A relativistic kinetic energy with a quadratic-plus-cubic potential in three dimensions

(a) A particle in three dimensions has H = √(p² + M²) + V with M = 0 and V = 2r³ + 4r² (ħ = c = 1). Enclose its lowest energy E₀ with angular momentum ℓ = 1.
(b) As in (a), with V = 4r³ + 4r².
(c) As in (a), with V = 9r³ + 4r².

Bounds are rounded outwards (lower ones down, upper ones up), and Kato's constant is rounded down. Gaps and percentages come from the rounded numbers as printed.

(a) Writing ψ = rYf(r), with Y a spherical harmonic, makes f a radial function in 5 dimensions, on which |p| acts as it does there. As e^(−t|p|) preserves positivity, Barta's |p| ≥ (|p|φ)/φ holds for φ > 0. On the Poisson kernel b(b² + r²)^(−3), and on its integral over b, |p| acts as −∂/∂b.

Kato's inequality has the constant π/2 > 25/16 here, so |p| ≥ (25/16)/r. With U = V + (25/16)/r,
  r(U − 13/3) = 2r⁴ + 4r³ − 13r/3 + 25/16 = (r − 1/2)²(2r² + 6r + 25/6) + (4/3)(r − 5/8)² ≥ 0
so E₀ ≥ 13/3 > 4.33.

φ = (1/4 + r²)^(−2) gives |p| ≥ 2/(1/4 + r²). With U = V + 2/(1/4 + r²),
  (4r² + 1)(U − 41/8) = 8r⁵ + 16r⁴ + 2r³ − 33r²/2 + 23/8 = (r − 7/12)²(8r³ + 76r²/3 + 173r/6 + 414/49) + 92r²/1323 + 277r/6048 ≥ 0
so E₀ ≥ 41/8 > 5.12.

φ = (49/100 + r²)^(−3) gives |p| ≥ (7/2 − 10r²/7)/(49/100 + r²). With U = V + (7/2 − 10r²/7)/(49/100 + r²),
  (100r² + 49)(U − 134/25) = 200r⁵ + 400r⁴ + 98r³ − 3380r²/7 + 2184/25 = (r − 3/5)²(200r³ + 640r² + 794r + 8384/35) + 282r/175 + 984/875 ≥ 0
so E₀ ≥ 134/25 = 5.36.

Upper bound. The state f = e^(−a²r²/2) has ⟨H⟩ = 8a/(3√π) + 16/(√π·a³) + 10/a². That is least near a = 2.71, and a = 5/2 gives E₀ ≤ 20/(3√π) + 128/(125√π) + 8/5 < 5.94.

So 5.36 ≤ E₀ ≤ 5.94, a gap of 9.8% of the height above M + min V (5.89). Numerically (uncertified) E₀ ≈ 5.887. On the same scale the lower bounds 4.33, 5.12 and 5.36 miss it by 26%, 13% and 8.9%, and the upper by 0.90%.

(b) Kato's inequality has the constant π/2 > 25/16 here, so |p| ≥ (25/16)/r. With U = V + (25/16)/r,
  r(U − 23/5) = 4r⁴ + 4r³ − 23r/5 + 25/16 = r(r − 1/2)²(4r + 8) + 7(r − 33/70)² + 19/2800 ≥ 0
so E₀ ≥ 23/5 = 4.6.

φ = (1/4 + r²)^(−2) gives |p| ≥ 2/(1/4 + r²). With U = V + 2/(1/4 + r²),
  (4r² + 1)(U − 87/16) = 16r⁵ + 16r⁴ + 4r³ − 71r²/4 + 41/16 = (r − 1/2)²(16r³ + 32r² + 32r + 1/8) + (49/8)(r − 9/14)² ≥ 0
so E₀ ≥ 87/16 > 5.43.

φ = (9/16 + r²)^(−3) gives |p| ≥ (15/4 − 4r²/3)/(9/16 + r²). With U = V + (15/4 − 4r²/3)/(9/16 + r²),
  (16r² + 9)(U − 17/3) = 64r⁵ + 64r⁴ + 36r³ − 76r² + 9 = (r − 1/2)²(64r³ + 128r² + 144r + 36) + 4r³ ≥ 0
so E₀ ≥ 17/3 > 5.66.

Upper bound. The state f = e^(−a²r²/2) has ⟨H⟩ = 8a/(3√π) + 32/(√π·a³) + 10/a². That is least near a = 2.94, and a = 3 gives E₀ ≤ 8/√π + 32/(27√π) + 10/9 < 6.30.

So 5.66 ≤ E₀ ≤ 6.30, a gap of 10% of the height above M + min V (6.29). Numerically (uncertified) E₀ ≈ 6.287. On the same scale the lower bounds 4.60, 5.43 and 5.66 miss it by 27%, 14% and 10%, and the upper by 0.21%.

(c) Kato's inequality has the constant π/2 > 25/16 here, so |p| ≥ (25/16)/r. With U = V + (25/16)/r,
  r(U − 5) = 9r⁴ + 4r³ − 5r + 25/16 = (r − 5/12)²(9r² + 23r/2 + 3911/528) + (27/44)(r − 145/216)² ≥ 0
so E₀ ≥ 5.

φ = (9/64 + r²)^(−2) gives |p| ≥ (3/2)/(9/64 + r²). With U = V + (3/2)/(9/64 + r²),
  (64r² + 9)(U − 47/8) = 576r⁵ + 256r⁴ + 81r³ − 340r² + 345/8 = r(r − 1/2)²(576r² + 832r + 769) + 221(r − 769/1768)² + 18599/14144 ≥ 0
so E₀ ≥ 47/8 > 5.87.

φ = (9/25 + r²)^(−3) gives |p| ≥ (3 − 5r²/3)/(9/25 + r²). With U = V + (3 − 5r²/3)/(9/25 + r²),
  (25r² + 9)(U − 63/10) = 225r⁵ + 100r⁴ + 81r³ − 979r²/6 + 183/10 = r(r − 1/2)²(225r² + 325r + 1399/4) + (316/3)(r − 5/12)² + 49r/144 + 7/540 ≥ 0
so E₀ ≥ 63/10 = 6.3.

Upper bound. The state f = e^(−a²r²/2) has ⟨H⟩ = 8a/(3√π) + 72/(√π·a³) + 10/a². That is least near a = 3.35, and a = 7/2 gives E₀ ≤ 28/(3√π) + 576/(343√π) + 40/49 < 7.03.

So 6.30 ≤ E₀ ≤ 7.03, a gap of 10% of the height above M + min V (7.01). Numerically (uncertified) E₀ ≈ 7.009. On the same scale the lower bounds 5.00, 5.87 and 6.30 miss it by 29%, 16% and 10%, and the upper by 0.30%.